Magnetization steps of spins 3/2 on a strip of 5 edge-sharing triangles

All 7 sites have spin s = 3/2. H = Σ J Sᵢ·Sⱼ over 11 bonds:
J = 1 on 1–2, 1–3, 2–3, 2–4, 3–4, 3–5, 4–5, 4–6, 5–6, 5–7, 6–7
Bound the lowest energy E(S) of each total spin. With M the total Sᶻ, which M are provably the ground state's in H − hM?

Bounds on E(S) are rounded outwards (lower ones down, upper ones up), and the largest ε is rounded up. Gaps, steps and percentages come from the printed numbers.

The polarized state has E(21/2) = 11×2.25 = 24.75. A magnon Σ uᵢS⁻ᵢ lowers this by ε if εuᵢ = Σⱼ J sⱼ(uᵢ − uⱼ). Here Σⱼ J sⱼ is 3 on {1,7}, 4.5 on {2,6} and 6 on {3,4,5}, which leads to ε(ε − 6)(ε² − 12ε + 63/2)(ε³ − 15ε² + 63ε − 243/4) = 0. The largest ε is the top root of ε³ − 15ε² + 63ε − 243/4, just under 8.2713. With each spin split into 2s spins 1/2, magnons are bosons whose hard cores and SᶻSᶻ repulsion (J > 0) only raise the energy, so E(21/2 − k) ≥ 24.75 − 8.2713k, and ε is the saturation field.

For S = 15/2, split H − 6M into solvable pieces, whose minima add up to a lower bound. S(A) sums the spins on the sites A, and a ⊗ b → c gives the sizes of two spins and of their sum. M′ is a piece's own M:
  0.5 S₂·S₄ − M′ is least at 3/2 ⊗ 3/2 → 1: 0.5×(−2.75) − 1×1 = −2.375; likewise S₄·S₆
  0.5 S₄·S(2,6) − 1.5M′ is least at 3/2 ⊗ 3 → 5/2: 0.5×(−3.5) − 1.5×(5/2) = −5.5
  0.5 S(1,2,3)² − 3.5M′ is least at spin 5/2: 0.5×8.75 − 3.5×(5/2) = −4.375; likewise S(5,6,7)²
  0.5 S(3,4,5)² − 2.5M′ is least at spin 3/2: 0.5×3.75 − 2.5×(3/2) = −1.875
Bonds in several pieces get their full J: 2×0.5 = 1 on 2–4 (and bonds equivalent by symmetry). The pieces' fields total 3.5 on 1, 7; 3.5 + 1.5 + 1 = 6 on 2, 6; 3.5 + 2.5 = 6 on 3, 5; 2.5 + 1.5 + 2×1 = 6 on 4. The field missing on single spins costs at most 2×2.5×(3/2) = 7.5. Subtract the squares' s(s+1) terms, 16.875. The sum is −2×2.375 − 5.5 − 2×4.375 − 1.875 − 7.5 − 16.875 = −45.25, so at M = S, E(S) ≥ −45.25 + 6S.

A moment bound minimizes ⟨H⟩ requiring only ⟨O†O⟩ ≥ 0 for spin polynomials O of a given degree (at degree 3, scalars and vectors on connected sites), and that S² acts as S(S+1) in the moments used. From degree 2 it also uses two facts about a sector's lowest state: ⟨[H, Sᵢ·Sⱼ×Sₖ]⟩ = 0, and ⟨[O, [H, O]]⟩ ≥ 0 for O = Σ c Sᵢ·Sⱼ. At S = 15/2 the sizes are 12 (<0.1 s), 135 (0.1 s) and 622 (0.5 s) moments. Certified bounds on E(S), with the pieces retuned for each S:
S | multiplets | magnons ≥ | pieces ≥ | degree 1 ≥ | degree 2 ≥ | degree 3 ≥ | trial ≤
19/2 | 6 | 16.478 | 15.750 | 9.695 | 16.432 | 16.478 | 16.479
17/2 | 21 | 8.207 | 7.250 | 3.014 | 9.118 | 9.247 | 9.262
15/2 | 56 | −0.064 | −0.250 | −2.793 | 2.757 | 2.923 | 2.967
13/2 | 119 | −8.336 | −6.250 | −7.782 | −2.685 | −2.467 | −2.394
11/2 | 210 | −16.607 | −11.750 | −12.009 | −7.244 | −6.993 | −6.853
9/2 | 315 | −24.878 | −15.750 | −15.522 | −10.969 | −10.713 | −10.579
7/2 | 400 | −33.150 | −19.125 | −18.357 | −13.928 | −13.676 | −13.512
5/2 | 426 | −41.421 | −21.350 | −20.540 | −16.176 | −15.927 | −15.800
3/2 | 364 | −49.692 | −21.750 | −22.088 | −17.748 | −17.501 | −17.417
1/2 | 210 | −57.963 | −21.750 | −23.000 | −18.639 | −18.406 | −18.368

Relative to the spectrum's width, about 24.75 + 18.368 = 43.118, the worst gaps to the trial energies are 92% for magnons (at S = 1/2), 13% for pieces (at S = 7/2), 16% for degree 1 (at S = 19/2), 0.96% for degree 2 (at S = 7/2) and 0.38% for degree 3 (at S = 7/2).

M = S is lowest wherever its trial energy − hS is below the lower bound − hS′ of every other spin S′. That proves these steps below saturation:
  M = 1/2 between h = 0 and −17.501 + 18.368 = 0.867
  M = 3/2 between h = −17.417 + 18.406 = 0.989 and −15.927 + 17.417 = 1.49
  M = 5/2 between h = −15.8 + 17.501 = 1.701 and −13.676 + 15.8 = 2.124
  M = 7/2 between h = −13.512 + 15.927 = 2.415 and −10.713 + 13.512 = 2.799
  M = 9/2 between h = −10.579 + 13.676 = 3.097 and −6.993 + 10.579 = 3.586
  M = 11/2 between h = −6.853 + 10.713 = 3.86 and −2.467 + 6.853 = 4.386
  M = 13/2 between h = −2.394 + 6.993 = 4.599 and 2.923 + 2.394 = 5.317
  M = 15/2 between h = 2.967 + 2.467 = 5.434 and 9.247 − 2.967 = 6.28
  M = 17/2 between h = 9.262 − 2.923 = 6.339 and 16.478 − 9.262 = 7.216
  M = 19/2 between h = 16.479 − 9.247 = 7.232 and 24.75 − 16.479 = 8.271
The widest of these, at 19/21 of the full M, spans 13% of the saturation field.